The anatomy of a DQG certificate for methyl isocyanate (CH₃NCO), (6e, 6o)

The model geometry is Cs, with these bond lengths in Å: C1–N 1.41; C2–N 1.19; C2–O 1.16; C1–H1, C1–H3 1.09; C1–H2 1.09. Angles: C2–N–C1 148°, O–C2–N 169°, H2–C1–N 108°, H1–C1–N 111°. Dihedrals: H1–C1–N–C2 −61°, O–C2–N–C1 180°, C2–N–C1–H2 180°. H is the Coulomb Hamiltonian of 6 electrons in the 6 natural orbitals of a ¹A′ CASSCF/cc-pVDZ solution, with 12 inner orbitals (10 a′, 2 a″) kept full. This finite model is defined by its integrals in double precision, and its lower bounds say nothing about the continuum.

Orbitals (Cs labels; main atomic weights):
1 (a′): σ(C2–N); N 2p 37%, C2 2p 26%, N 2s 17%
2 (a″): π(C2–N); N 2p 72%, C2 2p 21%
3 (a′): π(C2–N); N 2p 70%, C2 2p 17%
4 (a′): π*(C2–N, C2–O); C2 2p 49%, N 2p 22%, non-valence 13%
5 (a″): π*(C2–N, C2–O); C2 2p 51%, N 2p 25%, non-valence 11%
6 (a′): σ*(C2–N); C2 2s 40%, N 2s 22%, N 2p 19%

The determinant Φ with occupations |222000⟩ lies at −206.8029 hartree. E is H's lowest singlet eigenvalue, in millihartree (mEh) from there, and −E will be called the correlation energy. Which spin and symmetry blocks of the D, Q and G conditions carry the lower bound, and which squares hold its slack?

Energy bounds are rounded outwards (lower ones down, upper ones up). The gaps and percentages that follow come from the printed numbers, except the channels' shares in Φ and Ψ, which are rounded to add up to 100%.

⟨H⟩ is linear in the one- and two-electron density matrices (the moments), so its minimum under conditions that every state obeys is a lower bound, here certified in interval arithmetic. The minimizing moments are called the optimum. With annihilators a, occupations n = a†a and their total N, ⟨B†B⟩ ≥ 0 for any linear combination B of monomials aa (D), a†a† (Q) or a†a (G). For aaa (T1) or a†aa (T2), the three-electron terms cancel in ⟨B†B + BB†⟩ ≥ 0. T2′ is ⟨B†B + CC†⟩ ≥ 0, where C is of type a†aa and B adds single annihilators to it. The moments are spin-invariant, and obey the sum rules ⟨X(N − 6)⟩ = ⟨XS_z⟩ = 0 for X = 1 or a†a. So the 6 electrons form 6 singlet and 9 triplet pairs, as do the 6 holes. The singlet operators are P(p,q) = (a_p↑a_q↓ + a_q↑a_p↓)/√2, P(p,p) = a_p↑a_p↓ and C(p,q) = (a†_p↑a_q↑ + a†_p↓a_q↓)/√2, and the triplets are represented by R(p,q) = a_p↑a_q↑ and M(p,q) = a†_p↑a_q↓. Each condition thus splits into a singlet and a triplet channel, which are matrices with a row for each operator.

Full CI (95 ¹A′ functions) gives a state Ψ with the leading weights |222000⟩ 0.955, |211110⟩ 0.013, |220200⟩ 0.0091, |202020⟩ 0.0085, |112011⟩ 0.0055, |121101⟩ 0.0048 and occupations 1.984, 1.962, 1.961, 0.038, 0.038, 0.017. Ψ proves E ≤ −95.941 and is numerically exact, so a lower bound's gap to that is its own slack. DQG gives E ≥ −99.16 in 0.2 s, a gap of 3.219 mEh, or 3.4% of the correlation energy.

The multipliers found write H − L = Σ w B†B, with L the bound and w ≥ 0 in mEh, up to the sum rules and the spin average. So in Φ the squares add up to −L = 99.16 mEh. These are the largest, with the leading terms of each normalized B (all such details are uncertified).
block | terms of B that annihilate Φ | its other terms | w | ⟨B†B⟩ in Φ | product
G singlet A′ | 0.78 C(1,6) + 0.41 C(3,4) + 0.41 C(2,5) + … | 0.14 C(5,2) + 0.14 C(4,3) + 0.09 C(6,1) − 0.03 C(1,1) + 0.02 C(3,3) + … | 1537 | 0.046 | 70.7
G triplet A′ | 0.76 M(1,6) + 0.45 M(3,4) + 0.44 M(2,5) + … | −0.07 M(5,2) − 0.07 M(4,3) − 0.06 M(6,1) | 807 | 0.013 | 10.5
G singlet A′ | 0.59 C(1,6) − 0.59 C(3,4) − 0.46 C(2,5) + … | 0.08 C(1,1) − 0.07 C(4,3) − 0.07 C(5,2) − 0.05 C(3,3) − 0.04 C(6,1) + … | 534 | 0.011 | 5.87
D singlet A′ | 0.74 P(6,6) + 0.47 P(5,5) + 0.46 P(4,4) + … | 0.07 P(3,3) + 0.06 P(2,2) + 0.05 P(1,1) + … | 384 | 0.012 | 4.61
That is 92% of the sum.

In Ψ they add up to the gap, and the bound would be exact if every B annihilated Ψ. These are the largest there.
block | terms of B that annihilate Φ | its other terms | w | ⟨B†B⟩ in Ψ | product
G singlet A′ | 0.78 C(1,6) + 0.41 C(3,4) + 0.41 C(2,5) + … | 0.14 C(5,2) + 0.14 C(4,3) + 0.09 C(6,1) − 0.03 C(1,1) + 0.02 C(3,3) + … | 1537 | 0.00036 | 0.553
G singlet A″ | 0.76 C(2,6) + 0.64 C(1,5) + … | 0.02 C(6,2) + 0.01 C(5,1) + … | 562 | 0.00059 | 0.332
G singlet A′ | 0.59 C(1,6) − 0.59 C(3,4) − 0.46 C(2,5) + … | 0.08 C(1,1) − 0.07 C(4,3) − 0.07 C(5,2) − 0.05 C(3,3) − 0.04 C(6,1) + … | 534 | 0.00059 | 0.315
G singlet A′ | 0.75 C(3,6) + 0.64 C(1,4) + … | −0.06 C(3,3) + 0.05 C(1,1) − 0.02 C(4,3) + 0.01 C(6,3) + 0.01 C(2,2) + … | 549 | 0.00041 | 0.225
That is 44% of the sum.

Each channel's share of those two sums, over all its squares before rounding, and the bound without it:
channel | rows | in Φ | in Ψ | E ≥ without it | factor on the gap
D singlet | 21 | 5% | 3% | −102.61 | ×2.07
D triplet | 15 | < 1% | < 1% | −99.16 | ×1.00
Q singlet | 21 | 5% | 4% | −102.89 | ×2.16
Q triplet | 15 | < 1% | 6% | −99.47 | ×1.10
G singlet | 36 | 79% | 79% | −530 | ×135
G triplet | 36 | 11% | 8% | −105.42 | ×2.94

Without the G singlet, the optimum violates G, for example on orbitals 1 [σ(C2–N)], 3 [π(C2–N)], 4 [π*(C2–N, C2–O)] and 6 [σ*(C2–N)]. Take B₁ = a†₆↓a₁↓, B₂ = a†₄↑a₃↑ and B₃ = a†₁↑a₆↑.
rounded mean of | Ψ | optimum
B₁†B₁ = n₁↓(1−n₆↓) = n₁↓ − n₁↓n₆↓ | 0.991 | 0.916
B₂†B₂ = n₃↑(1−n₄↑) = n₃↑ − n₃↑n₄↑ | 0.980 | 0.915
B₃†B₃ = (1−n₁↑)n₆↑ = n₆↑ − n₁↑n₆↑ | 0.007 | 0.083
B₁†B₂ = a†₁↓a₆↓a†₄↑a₃↑ = −a†₁↓a†₄↑a₆↓a₃↑ | 0.007 | 0.000
B₁†B₃ = a†₁↓a₆↓a†₁↑a₆↑ = a†₁↑a†₁↓a₆↓a₆↑ | −0.048 | −0.276
B₂†B₃ = a†₃↑a₄↑a†₁↑a₆↑ = −a†₁↑a†₃↑a₆↑a₄↑ | −0.025 | −0.276
For B = B₁ + B₂ + 3B₃, the last column gives ⟨B†B⟩ = 0.916 + 0.915 + 9×0.083 + 2×0.000 − 6×0.276 − 6×0.276 = −0.734, against 1.610 in Ψ.

Without the G triplet, the optimum violates G, for example on orbitals 2, 3 [π(C2–N)] and 4, 5 [π*(C2–N, C2–O)]. Take B₁ = a†₄↑a₃↓, B₂ = a†₅↑a₂↓ and B₃ = a†₂↑a₅↓.
rounded mean of | Ψ | optimum
B₁†B₁ = n₃↓(1−n₄↑) = n₃↓ − n₃↓n₄↑ | 0.9722 | 0.9716
B₂†B₂ = n₂↓(1−n₅↑) = n₂↓ − n₂↓n₅↑ | 0.9721 | 0.9716
B₃†B₃ = (1−n₂↑)n₅↓ = n₅↓ − n₂↑n₅↓ | 0.0099 | 0.0146
B₁†B₂ = a†₃↓a₄↑a†₅↑a₂↓ = −a†₃↓a†₅↑a₄↑a₂↓ | 0.0039 | 0.0046
B₁†B₃ = a†₃↓a₄↑a†₂↑a₅↓ = −a†₂↑a†₃↓a₅↓a₄↑ | 0.0188 | 0.0433
B₂†B₃ = a†₂↓a₅↑a†₂↑a₅↓ = −a†₂↑a†₂↓a₅↓a₅↑ | 0.0933 | 0.1171
For B = B₁ + 2B₂ − 16B₃, the last column gives ⟨B†B⟩ = 0.9716 + 4×0.9716 + 256×0.0146 + 4×0.0046 − 32×0.0433 − 64×0.1171 = −0.2660, against 0.8378 in Ψ.

Without the Q singlet, the optimum violates Q, for example on orbitals 3 [π(C2–N)] and 4 [π*(C2–N, C2–O)]. Take B₁ = a†₄↑a†₄↓ and B₂ = a†₃↑a†₃↓.
rounded mean of | Ψ | optimum
B₁†B₁ = (1−n₄↑)(1−n₄↓) = 1 − n₄↑ − n₄↓ + n₄↑n₄↓ | 0.9721 | 0.9728
B₂†B₂ = (1−n₃↑)(1−n₃↓) = 1 − n₃↑ − n₃↓ + n₃↑n₃↓ | 0.0103 | 0.0096
B₁†B₂ = a₄↓a₄↑a†₃↑a†₃↓ = a†₃↑a†₃↓a₄↓a₄↑ | −0.0965 | −0.1085
In the last column the cross term's size exceeds the Cauchy–Schwarz limit √(0.9728×0.0096) = 0.0966. For B = B₁ + 7B₂, ⟨B†B⟩ = 0.9728 + 49×0.0096 − 14×0.1085 = −0.0758, against 0.1258 in Ψ.

Without the D singlet, the optimum violates D, for example on orbitals 3 [π(C2–N)], 4 [π*(C2–N, C2–O)] and 6 [σ*(C2–N)]. Take B₁ = a₃↓a₃↑, B₂ = a₄↓a₄↑ and B₃ = a₆↓a₆↑.
rounded mean of | Ψ | optimum
B₁†B₁ = n₃↑n₃↓ | 0.9718 | 0.9721
B₂†B₂ = n₄↑n₄↓ | 0.0101 | 0.0104
B₃†B₃ = n₆↑n₆↓ | 0.0029 | 0.0037
B₁†B₂ = a†₃↑a†₃↓a₄↓a₄↑ | −0.0965 | −0.1073
B₁†B₃ = a†₃↑a†₃↓a₆↓a₆↑ | −0.0153 | −0.0399
B₂†B₃ = a†₄↑a†₄↓a₆↓a₆↑ | 0.0022 | −0.0020
For B = B₁ + 5B₂ + 4B₃, the last column gives ⟨B†B⟩ = 0.9721 + 25×0.0104 + 16×0.0037 − 10×0.1073 − 8×0.0399 − 40×0.0020 = −0.1809, against 0.2713 in Ψ.

Without the Q triplet, the optimum violates Q, for example on orbitals 1 [σ(C2–N)], 2 [π(C2–N)], 5 [π*(C2–N, C2–O)] and 6 [σ*(C2–N)]. Take B₁ = a†₂↑a†₅↑ and B₂ = a†₁↑a†₆↑.
rounded mean of | Ψ | optimum
B₁†B₁ = (1−n₂↑)(1−n₅↑) = 1 − n₂↑ − n₅↑ + n₂↑n₅↑ | 0.00114 | 0.00145
B₂†B₂ = (1−n₁↑)(1−n₆↑) = 1 − n₁↑ − n₆↑ + n₁↑n₆↑ | 0.00089 | 0.00000
B₁†B₂ = a₅↑a₂↑a†₁↑a†₆↑ = a†₁↑a†₆↑a₅↑a₂↑ | −0.00054 | −0.00076
In the last column B₂ has a mean square of about zero, which by Cauchy–Schwarz leaves no room for such a cross term. For B = B₁ + 2B₂, ⟨B†B⟩ = 0.00145 + 4×0.00000 − 4×0.00076 = −0.00159, against 0.00254 in Ψ.

Dropping a single symmetry block of G gives these lower bounds, and factors on the gap.
symmetry | rows | singlet | triplet
A′ | 20 | −530 (×135) | −105.39 (×2.94)
A″ | 16 | −107.75 (×3.67) | −99.33 (×1.05)

Adding three-index channels to DQG, one at a time:
added | rows | E ≥ | gap closed | seconds
T1 doublet | 70 | −97.96 | 37% | 0.3
T1 quartet | 20 | −98.94 | 6.8% | 0.2
T2′ doublet | 222 | −96.312 | 88% | 0.8
T2′ quartet | 90 | −98.06 | 34% | 0.3
all four | 402 | −96.312 | 88% | 1.0